Barta's bound for the Heisenberg model on a 9-site fragment of the square lattice

For 9 spins 1/2, H = Σ Sᵢ·Sⱼ over 10 bonds: 1–3, 2–3, 2–4, 3–5, 4–5, 4–8, 5–6, 5–9, 6–7, 8–9. Bound the lowest energy E with total Sᶻ = 1/2, and the step from E to the lowest energy with Sᶻ = 3/2.

Bounds are rounded outwards (lower ones down, upper ones up) unless marked “about”. Errors and the step's range come from the printed bounds.

Rotating the sublattice {3,4,6,9} by π about z (Marshall) makes every exchange element −1/2, so E ≥ min Hψ/ψ for any ψ > 0 on the 126 configurations with 4 spins down. By Lieb–Mattis the ground state has spin (5 − 4)/2 = 1/2, so E is its energy. If a counts antiparallel bonds, ψ = 1 has Hψ/ψ = 2.5 − a. As a is at most 10 and averages 10×2×4×5/(9×8) = 50/9, −7.5 ≤ E ≤ −3.055.

Take ψ = tᵃ with t = 1.32. Exchanging an antiparallel bond's spins adds −½t^(the change in a) to the diagonal energy. The worst configuration at each a:
a | configurations | down spins of the worst | Hψ/ψ
10 | 1 | {3,4,6,9} | −2.5 − ½(t⁻¹ + 2t⁻² + 3t⁻³ + 2t⁻⁴ + 2t⁻⁵) ≥ −4.684
9 | 3 | {3,4,7,9} | −2 − ½(t + 3t⁻² + 5t⁻³) ≥ −4.608
8 | 6 | {3,5,7,8} | −1.5 − ½(t + 1 + 3t⁻¹ + 3t⁻²) ≥ −4.658
7 | 19 | {3,4,5,7} | −1 − ½(t² + t + 2 + 3t⁻¹) ≥ −4.668
6 | 35 | {3,4,5,6} | −0.5 − ½(t⁴ + 2t + 1 + 2t⁻¹) ≥ −4.596
5 | 31 | {3,5,6,9} | −½(t⁵ + t² + 2t + 1) ≥ −4.695
4 | 24 | {2,4,7,8} | 0.5 − ½(t⁵ + t³ + t² + t) ≥ −4.185
3 | 7 | {1,2,3,7} | 1 − ½(t⁵ + t³ + t) ≥ −2.814
So E ≥ −4.695. Raising t worsens the row a = 5, and lowering it a = 10. Numerically, those values of a hold 6.5% and 22% of the true state's weight.

For comparison, H is the sum of the stars of 2 and 3 bonds around {3,4,6,9}, with the minima −(2 + 2)/4 and −(3 + 2)/4, so E ≥ −2×1 − 2×1.25 = −4.5.

The eigenvector certifies −4.20721 ≤ E ≤ −4.20720. Barta's and Rayleigh's bounds, each optimized, with parameters counted after symmetry and errors relative to that upper end:
  tᵃ (1 parameter): −4.688 (11%) and −3.942 (6.3%)
  a factor per bond and site (18 parameters): −4.380 (4.1%) and −4.169 (0.91%)
  + pairs at distance 2 (29 parameters): −4.306 (2.3%) and −4.1977 (0.23%)
  + all pairs (35 parameters): −4.300 (2.2%) and −4.2004 (0.16%)
Rayleigh's best t is about 1.483, and at its unrounded value Barta's bound is about −6.7.

With 3 spins down, such functions give [−3.468, −3.3597]. So by them alone the step lies between −3.468 + 4.2004 = 0.7324 and −3.3597 + 4.3 = 0.9403. That sector's eigenvector certifies [−3.36573, −3.36572], and the two eigenvectors narrow the difference to [0.84147, 0.84149].